A two-electron GaN quantum dot in a magnetic field

Two electrons move in a continuous plane with ħω₀ = 1 meV of parabolic confinement and a perpendicular field of 1 T. GaN is modelled by one band with m* = 0.2, dielectric constant 9.5 and |g*| = 2, taking 1 hartree = 27211.4 meV and μ_B = 0.057884 meV/T as exact. Is the ground state a singlet or a triplet?

Bounds on ε, on energies and on the fields at which levels change order are rounded outwards (lower ones down, upper ones up). Percentages come from the printed bounds.

In meV, ½ħω_c = 0.057884 × 1/0.2 = 0.289420, ħω = √(1² + 0.289420²) = 1.04104, and the effective hartree is 27211.4 × 0.2/9.5² = 60.3023. So the relative motion is p² + r²/4 + λ/r with λ = √(60.3023/1.04104) = 7.61085. If λ/r raises its lowest level of angular momentum m by ε, the energy is 1.04104(2 + m + ε) − 0.289420m, less 2 × 0.057884 × 1 = 0.11577 for the triplets of odd m. Only m ≥ 0 can win.

In the free state, Bazley gives ε ≥ min(λ/⟨r⟩, 2), and first order ε ≤ λ⟨r⟩/(2m + 1). The tangent 1/r ≥ 3/2a − r²/2a³ leaves an oscillator.
m | ⟨r⟩ | Bazley | a | tangent | first order
0 | √(π/2) | 2.000 | 2.6 | 4.3909 + 1(√0.1339 − 1), so 3.756 | 9.539
1 | (3/2)√(π/2) | 2.000 | 2.8 | 4.0772 + 2(√0.3066 − 1), so 3.184 | 4.770
2 | (15/8)√(π/2) | 2.000 | 3 | 3.8054 + 3(√0.4362 − 1), so 2.786 | 3.578

Now let f be that state times n powers of r. Rayleigh–Ritz gives upper bounds, and the inner projection λ/r ≥ λ|g⟩⟨g|r|g⟩⁻¹⟨g|, on the functions g = (free Hamiltonian − energy)f, gives lower ones.
m | at λ = 0 | simple bounds | n = 8
0 | 2.082 | [5.992, 12.013] | [6.72709, 6.72710]
1 | 2.718 | [6.032, 7.684] | [6.50390, 6.50391]
2 | 3.585 | [6.485, 7.311] | [6.80171, 6.80172]
The tangent at a = 3.3 puts m = 3 above 6.820 even with the Zeeman term, and rises by about 0.50 for each further m. So the ground state is the m = 1 triplet, with the m = 0 singlet 0.22318 to 0.22320 meV higher. Of the listed m, the simple bounds would leave m = 0, 1 and 2 open.

The first five m have these energies at other fields, where a higher m may lie lower.
B (T) | ħω | λ | m = 0 | m = 1 | m = 2 | m = 3 | m = 4
0 | √(1 + 0²) = 1.000 | 7.765 | [6.524, 6.525] | [6.696, 6.697] | [7.144, 7.145] | [7.764, 7.765] | [8.487, 8.488]
0.25 | √(1 + 0.072355²) = 1.0026 | 7.755 | [6.537, 6.538] | [6.608, 6.609] | [7.015, 7.016] | [7.535, 7.536] | [8.216, 8.217]
0.5 | √(1 + 0.14471²) = 1.0104 | 7.725 | [6.575, 6.576] | [6.548, 6.549] | [6.915, 6.916] | [7.339, 7.340] | [7.984, 7.985]
1.5 | √(1 + 0.43413²) = 1.0902 | 7.437 | [6.967, 6.968] | [6.553, 6.554] | [6.792, 6.793] | [6.871, 6.872] | [7.408, 7.409]
2 | √(1 + 0.57884²) = 1.1554 | 7.224 | [7.284, 7.285] | [6.683, 6.684] | [6.873, 6.874] | [6.797, 6.798] | [7.302, 7.303]
3 | √(1 + 0.86826²) = 1.3243 | 6.748 | [8.085, 8.086] | [7.122, 7.123] | [7.238, 7.239] | [6.886, 6.887] | [7.358, 7.359]

These selected pairs of levels provably change order:
m | n | between (T) | width/upper end | time
0 and 1 | 2 | not resolved | – | –
0 and 1 | 3 | 0.25 and 1.54 | 84% | 0.43 s
0 and 1 | 4 | 0.4250 and 0.4345 | 2.2% | 0.25 s
0 and 1 | 6 | 0.42989 and 0.42990 | 0.0023% | 0.20 s
1 and 3 | 8 | 2.30674 and 2.30675 | 0.00043% | 0.27 s